Bounds on the charge gap of a C₁₃H₁₃ radical with one hexagon in the Hubbard model

The molecule is C₁₃H₁₃, with the SMILES [CH2]C(=CC=C)C(=C)c1ccccc1. Its 13 carbons, numbered in that order, have one π orbital each, and the 13 bonds are 1–2–3–4–5, 6–7, 8–9–10–11–12–13, 2–6, 6–8 and 8–13. The Hamiltonian is H = −t Σ hᵢⱼ + U Σ nᵢ↑nᵢ↓, where hᵢⱼ = Σσ (c†ᵢσ cⱼσ + h.c.) hops along a bond. Here t = 1 and U = 2, so energies are in units of t.

E(N) is the lowest energy of this finite lattice model with N π electrons and any spin. We bound Δ = E(14) + E(12) − 2E(13), the model's ionization energy less its electron affinity.

Bounds are rounded outwards (lower ones down, upper ones up). Differences and percentages come from the printed numbers.

The Hückel levels are ±2.2683, ±1.8772, ±1.4142, ±1 (twice), ±0.5753 and 0, so 13 free electrons leave an open shell, with one in the orbital at 0. Atom by atom, the frontier orbital is (0.58, 0, −0.58, 0, 0.58, 0, 0, 0, 0, 0, 0, 0, 0) at 0. The graph is bipartite, so particle–hole symmetry gives E(14) = E(12) + 2.

energy | N = 12 | N = 13 | N = 14 | second difference
free electrons | −16.2700 | −16.2700 | −16.2700 | 0.0000
least interaction energy | 0 | 0 | 2 | 2
best determinant found (upper bounds) | −10.660 | −10.089 | −8.660 | 0.858
matrix-product state (upper bounds) | −11.555 | −10.930 | −9.555 | 0.750

To prove Δ > 0, lower bounds on E(12) and E(14) must add up to more than 2×(−10.930) = −21.860. For each N we minimize ⟨H⟩ over moments for which ⟨A†B⟩ is a positive semidefinite matrix and ⟨A†(Σnᵢ − N)⟩ = 0, averaging over the symmetry (9↔13, 10↔12), and verify the dual solution in interval arithmetic. For N = 13 every multiplet has a member with total Sᶻ = ½, so that is fixed too. Rung 0 draws A and B from 1, cᵢσ, nᵢ, nᵢ↑nᵢ↓, cᵢ↑cᵢ↓ and the spins Sᵢ, and each later rung adds a family, all together with adjoints, spin-rotated images and i ↔ j.

rung | added | most moments | seconds | E(12) ≥ | E(13) ≥ | E(14) ≥ | Δ ≥ | Δ ≤
0 | – | 484 | 1.0 | −16.270 | −16.270 | −14.270 | −8.680 | 11.430
1 | nᵢ↓cᵢ↑ on the 13 atoms | 656 | 1.3 | −12.243 | −11.432 | −10.243 | −0.626 | 1.754
2 | Sᶻᵢcⱼ↑ + S⁻ᵢcⱼ↓ on the 13 bonds | 1254 | 6.0 | −11.853 | −11.135 | −9.853 | 0.154 | 1.160
3 | Sᶻᵢcₖ↑ + S⁻ᵢcₖ↓ on the 16 pairs i, k two bonds apart | 2481 | 23 | −11.727 | −11.053 | −9.727 | 0.406 | 0.996
4 | nᵢcⱼ↑ on the 13 bonds | 3746 | 80 | −11.700 | −11.041 | −9.700 | 0.460 | 0.972
5 | c†ᵢσ cⱼσ′ and cᵢσ cⱼσ′ on the 13 bonds | 4446 | 102 | −11.697 | −11.038 | −9.697 | 0.466 | 0.966

Rung 2 is the first to prove Δ > 0. By the last, 13 electrons are favoured over both 12 and 14 for every chemical potential between −10.930 + 11.697 = 0.767 and −9.697 + 10.930 = 1.233. The last brackets on the three energies are 0.142, 0.108 and 0.142 wide, which makes that on Δ 0.500 wide, or 67% of the trial states' |Δ|.

Rung 3 gives these bounds when it is told less about the sector.

rung 3 with | E(12) ≥ | E(13) ≥ | E(14) ≥ | Δ ≥ | Δ ≤
no condition on Sᶻ | −11.727 | −11.080 | −9.727 | 0.406 | 1.050
only ⟨Σnᵢ⟩ = N | −11.727 | −11.080 | −9.727 | 0.406 | 1.050

These are some of the last rung's uncertified moments, with the symmetry-averaged trial states' in brackets.

moment | N = 12 | N = 13 | N = 14
⟨n₁⟩ | 0.832 (0.774) | 1.000 (1.000) | 1.168 (1.226)
⟨n₂⟩ | 0.902 (0.899) | 1.000 (1.000) | 1.098 (1.101)
⟨n₃⟩ | 0.779 (0.713) | 1.000 (1.000) | 1.221 (1.287)
⟨n₄⟩ | 0.909 (0.899) | 1.000 (1.000) | 1.091 (1.101)
⟨n₅⟩ | 0.821 (0.770) | 1.000 (1.000) | 1.179 (1.230)
⟨n₆⟩ | 0.962 (0.989) | 1.000 (1.000) | 1.038 (1.011)
⟨n₇⟩ | 0.930 (0.964) | 1.000 (1.000) | 1.070 (1.036)
Σ⟨nᵢ↑nᵢ↓⟩ | 1.736 (1.900) | 2.092 (2.176) | 2.736 (2.900)

For other values of U rung 3 gives:

U | E(12) | E(13) | E(14) | Δ ≥ | trial Δ | Δ ≤
1 | [−13.721, −13.679] | [−13.391, −13.351] | [−12.721, −12.679] | 0.260 | 0.344 | 0.424
4 | [−9.164, −8.557] | [−7.745, −7.482] | [−5.164, −4.557] | 0.636 | 1.850 | 2.376
8 | [−6.703, −5.836] | [−4.486, −4.240] | [1.297, 2.164] | 3.074 | 4.808 | 5.300
16 | [−4.920, −4.119] | [−2.320, −2.203] | [11.080, 11.882] | 10.566 | 12.169 | 12.403